Quenched free energy of a disordered Ising ladder

Ising spins ± sit on an infinite two-leg ladder. A step adds a rung, with weight u if its spins are equal or v if not, times x and y for equal spins along the first and second leg. Steps are independently of type A with v = 1 or B with v = 2, with probabilities 4/5 and 1/5, and x = 2, y = 4 and u = 1 throughout. Bound γ = lim ⟨ln Z⟩/N = −βf per step.

Bounds are rounded outwards (lower ones down, upper ones up), as are the least and greatest ratios below. Gaps come from the printed numbers.

The state is the last rung, parallel or opposite. From the old state (row) to the new (column), the transfer matrices are A = [9 6; 6 9] and B = [9 12; 6 18].

By Jensen, averaging Z itself bounds γ from above: (4/5)A + (1/5)B = [45 36; 30 54]/5 has the characteristic polynomial 5λ² − 99λ + 270 and top eigenvalue (99 + 3√489)/10 ≈ 16.5340, so γ ≤ 2.8055. Multiplying each type's matrix by some c > 0 only adds ⟨ln c⟩ to γ, but can improve this annealed bound (Morita). Annealing shifts the types' frequencies to 0.724 and 0.276, and c = (3, 2) counters that. It gives [126 96; 84 144]/5, with eigenvalue (135 + 3√905)/5 ≈ 45.0499, and subtracting (4/5) ln 3 + (1/5) ln 2 leaves γ ≤ 2.7903. Such weights on runs of 2, 3 and 4 steps give 2.7902365, 2.7902363 and 2.7902363. From below, ln Z is convex in the entries' logarithms, so each entry may be replaced by its geometric mean: [9 6.89219; 6 10.3383] has eigenvalue 16.1345, and γ ≥ 2.7809.

End the product of matrices with the column e = (1, 1), which doesn't change γ. A step M after the k steps W multiplies Z by a weighted mean of the ratios of WMe's components to We's, whatever came earlier. So the mean logarithms of the least and greatest ratio bound γ.
k = 0: Ae = (15, 15): 15; Be = (21, 24): 21 to 24. So (4/5) ln 15 + (1/5) ln 21 ≤ γ ≤ (4/5) ln 15 + (1/5) ln 24, or 2.775 ≤ γ ≤ 2.803.
k = 1: AAe = (225, 225): 15; ABe = (333, 342): 111/5 to 114/5; BAe = (315, 360): 15; BBe = (477, 558): 159/7 to 93/4. So (4/5) ln 15 + (4/25) ln(111/5) + (1/25) ln(159/7) ≤ γ ≤ (4/5) ln 15 + (4/25) ln(114/5) + (1/25) ln(93/4), or 2.7873 ≤ γ ≤ 2.7926.
k = 2: AAAe = (3375, 3375): 15; AABe = (5049, 5076): 561/25 to 564/25; ABAe = (4995, 5130): 15; ABBe = (7641, 7884): 849/37 to 438/19; BAAe = (4725, 5400): 15; BABe = (7101, 8154): 789/35 to 453/20; BBAe = (7155, 8370): 15; BBBe = (10989, 12906): 1221/53 to 717/31. So 2.7896 ≤ γ ≤ 2.7907.
k = 3: AAAAe = (50625, 50625): 15; AAABe = (75897, 75978): 22.488 to 22.512; AABAe = (75735, 76140): 15; AABBe = (116073, 116802): 22.989 to 2163/94; ABAAe = (74925, 76950): 15; ABABe = (112833, 115992): 22.589 to 2148/95; ABBAe = (114615, 118260): 15; ABBBe = (176337, 182088): 23.077 to 1686/73; BAAAe = (70875, 81000): 15; BAABe = (106353, 121662): 22.508 to 22.530; BABAe = (106515, 122310): 15; BABBe = (163377, 187758): 23.007 to 23.027; BBAAe = (107325, 125550): 15; BBABe = (161757, 189378): 22.607 to 22.626; BBBAe = (164835, 193590): 15; BBBBe = (253773, 298242): 23.093 to 23.109. The unrounded ratios give 2.79012 ≤ γ ≤ 2.79033.

Gaps are relative to the plain annealed bound's excess over the last row's midpoint, 0.0153.
k | sequences | γ ≥ | γ ≤ | gap | time
3 | 16 | 2.79012 | 2.79033 | 1.4% | <0.01 s
4 | 32 | 2.790215 | 2.790254 | 0.25% | <0.01 s
5 | 64 | 2.7902321 | 2.7902397 | 0.050% | <0.01 s
6 | 128 | 2.7902354 | 2.7902370 | 0.010% | <0.01 s
7 | 256 | 2.79023608 | 2.79023638 | 0.0020% | <0.01 s

The periodic chain AABAA grows at 2.7892 per step, below γ. Long pure stretches, with eigenvalues 15 and (27 + 3√41)/2, give 2.7944, above γ.